Sums of squares for a spin-½ chain with XXZ, ZXX, ZXZ and YY terms

Each site n ∈ ℤ has a spin ½, with Pauli matrices Xₙ, Yₙ, Zₙ, and

H = Σₙ [−XₙXₙ₊₁Zₙ₊₂ − ZₙXₙ₊₁Xₙ₊₂ + ZₙXₙ₊₁Zₙ₊₂ + 0.25 YₙYₙ₊₁].

Bound the ground-state energy per site, e, by writing H as a constant plus squares.

Bounds are rounded outwards (lower ones down, upper ones up), but values after ≈ are rounded to the nearest. Gaps come from the printed numbers.

Term by term, e ≥ −3.25. Anticommuting terms do better, with a term shared among its translates where that helps: (−(1/3)X₁X₂Z₃ + Z₁X₂Z₃ − (1/3)X₂X₃Z₄ − (1/3)X₃X₄Z₅)² = 4/3 and (−(1/3)Z₁X₂X₃ − (1/3)Z₂X₃X₄ − (1/3)Z₃X₄X₅)² = 1/3, which leaves 0.25Y₁Y₂, so e ≥ −√(4/3) − 0.25 − √(1/3) ≥ −1.983.

A square A†A has a nonnegative mean, and a Pauli string's lies in [−1, 1]. Write ≃ for equality once summed over translates.
A = 3 − 2Z₁X₂X₃ − Z₂X₃X₄ − Z₃X₄X₅ + 2Z₃X₄Z₅ has A†A = 19 − 12Z₁X₂X₃ − 6Z₂X₃X₄ − 6Z₃X₄X₅ + 12Z₃X₄Z₅ ≃ 19 − 24Z₁X₂X₃ + 12Z₁X₂Z₃.
B = 2 − X₁X₂Z₃ + Z₁X₂Z₃ − X₂X₃Z₄ − X₃X₄Z₅ has B†B = 8 − 4X₁X₂Z₃ + 4Z₁X₂Z₃ − 4X₂X₃Z₄ − 4X₃X₄Z₅ ≃ 8 − 12X₁X₂Z₃ + 4Z₁X₂Z₃.
C = 2 + Y₃Y₄ − Z₁X₂X₃ + Z₁X₂Z₃ has C†C = 7 + 4Y₃Y₄ − 4Z₁X₂X₃ + 4Z₁X₂Z₃ ≃ 7 + 4Y₁Y₂ − 4Z₁X₂X₃ + 4Z₁X₂Z₃.
The summand of H is then ≃ (1/32) A†A + (1/12) B†B + (1/16) C†C − 163/96 + (1/24) Z₁X₂Z₃, so e ≥ −163/96 − 1/24 = −167/96 ≈ −1.7396.

A better choice:
D = 12 + 2iY₁ + 4iY₂ + Y₂Y₃ − 5X₁X₂Z₃ + 6Z₁X₂Z₃ − 8X₂X₃Z₄ − 5X₃X₄Z₅ has D†D = 315 + 16Y₁Y₂ + 24Y₂Y₃ − 96X₁X₂Z₃ − 10X₁Z₂X₃ + 40X₁Z₂Z₃ + 164Z₁X₂Z₃ + 12Z₁Z₂X₃ − 48Z₁Z₂Z₃ − 192X₂X₃Z₄ + 64Z₂X₃Z₄ + 16Z₂Z₃Z₄ − 120X₃X₄Z₅ ≃ 315 + 40Y₁Y₂ − 408X₁X₂Z₃ − 10X₁Z₂X₃ + 40X₁Z₂Z₃ + 228Z₁X₂Z₃ + 12Z₁Z₂X₃ − 32Z₁Z₂Z₃.
E = 12 − iY₂ + 4Y₂Y₃ − 2Y₃Y₄ + Y₁Y₃ − 5Z₁X₂X₃ − 3Z₂X₃X₄ − 7Z₃X₄X₅ + 7Z₃X₄Z₅ has E†E = 298 + 8Y₁Y₂ + 96Y₂Y₃ − 48Y₃Y₄ + 24Y₁Y₃ − 16Y₂Y₄ − 4Y₁Y₄ − 10X₁X₂Z₃ − 120Z₁X₂X₃ − 10Z₁Z₂X₃ + 40Z₁Z₂Z₃ + 6X₂X₃X₄ − 24X₂Z₃X₄ − 72Z₂X₃X₄ − 12Z₂Z₃Z₄ + 28X₃Z₄X₅ − 28X₃Z₄Z₅ − 168Z₃X₄X₅ + 168Z₃X₄Z₅ ≃ 298 + 56Y₁Y₂ + 8Y₁Y₃ − 4Y₁Y₄ + 6X₁X₂X₃ − 10X₁X₂Z₃ + 4X₁Z₂X₃ − 28X₁Z₂Z₃ − 360Z₁X₂X₃ + 168Z₁X₂Z₃ − 10Z₁Z₂X₃ + 28Z₁Z₂Z₃.
The summand of H is then ≃ 0.00234 D†D + 0.00278 E†E − 1.56554 + 0.00072 Y₁Y₂ − 0.02224 Y₁Y₃ + 0.01112 Y₁Y₄ − 0.01668 X₁X₂X₃ − 0.01748 X₁X₂Z₃ + 0.01228 X₁Z₂X₃ − 0.01576 X₁Z₂Z₃ + 0.0008 Z₁X₂X₃ − 0.00056 Z₁X₂Z₃ − 0.00028 Z₁Z₂X₃ − 0.00296 Z₁Z₂Z₃, so e ≥ −1.66642, after subtracting the sizes of the leftover strings.

Matrix-product states of bond dimension χ give e ≤ −1.442 (χ = 2), −1.459 (χ = 4) and −1.481 (χ = 8 to 32). From its unrounded means, the best has ⟨D†D⟩ = 16 and ⟨E†E⟩ = 21.2. With their weights these contribute 0.037 + 0.059 = 0.096 to its excess of about 0.185 over −1.66642, and the leftover strings the rest. The best product state found has −1.072, which puts the correlation energy at about 0.409. Gaps to −1.481 below are fractions of that.

A semidefinite program finds the best squares built from all strings, of limited length, in a window of sites, with leftover terms of H bounded by their size:

most factors | most sites spanned | window | strings | e ≥ | gap | time
1 | 1 | 4 | 13 | −3.25 | 433% | 0.02 s
1 | 1 | 12 | 37 | −3.25 | 433% | 0.02 s
2 | 2 | 4 | 40 | −1.785 | 74% | 0.02 s
2 | 2 | 10 | 112 | −1.734 | 62% | 0.07 s
2 | 3 | 6 | 100 | −1.584 | 25% | 0.05 s
3 | 3 | 4 | 112 | −1.641 | 39% | 0.04 s
3 | 3 | 6 | 208 | −1.553 | 18% | 0.2 s
2 | 3 | 10 | 184 | −1.566 | 21% | 0.2 s
3 | 3 | 8 | 304 | −1.509 | 6.8% | 0.9 s
3 | 3 | 12 | 496 | −1.502 | 5.1% | 5 s
3 | 4 | 6 | 397 | −1.553 | 18% | 0.5 s
4 | 4 | 6 | 640 | −1.553 | 18% | 2 s

So −1.502 ≤ e ≤ −1.481. The lower bound comes from the row (3, 3, 12), by a separate certificate that is not printed.

uncertified mean | best row's optimum | trial state
XₙXₙ₊₁Zₙ₊₂ | 0.408 | 0.375
ZₙXₙ₊₁Xₙ₊₂ | 0.408 | 0.375
ZₙXₙ₊₁Zₙ₊₂ | −0.642 | −0.709
YₙYₙ₊₁ | −0.177 | −0.089
YₙYₙ₊₂ | 0.172 | 0.110
YₙYₙ₊₃ | −0.003 | −0.007
XₙXₙ₊₁Xₙ₊₂ | 0.046 | −0.026
XₙZₙ₊₁Xₙ₊₂ | −0.264 | −0.161
XₙZₙ₊₁Zₙ₊₂ | 0.189 | 0.175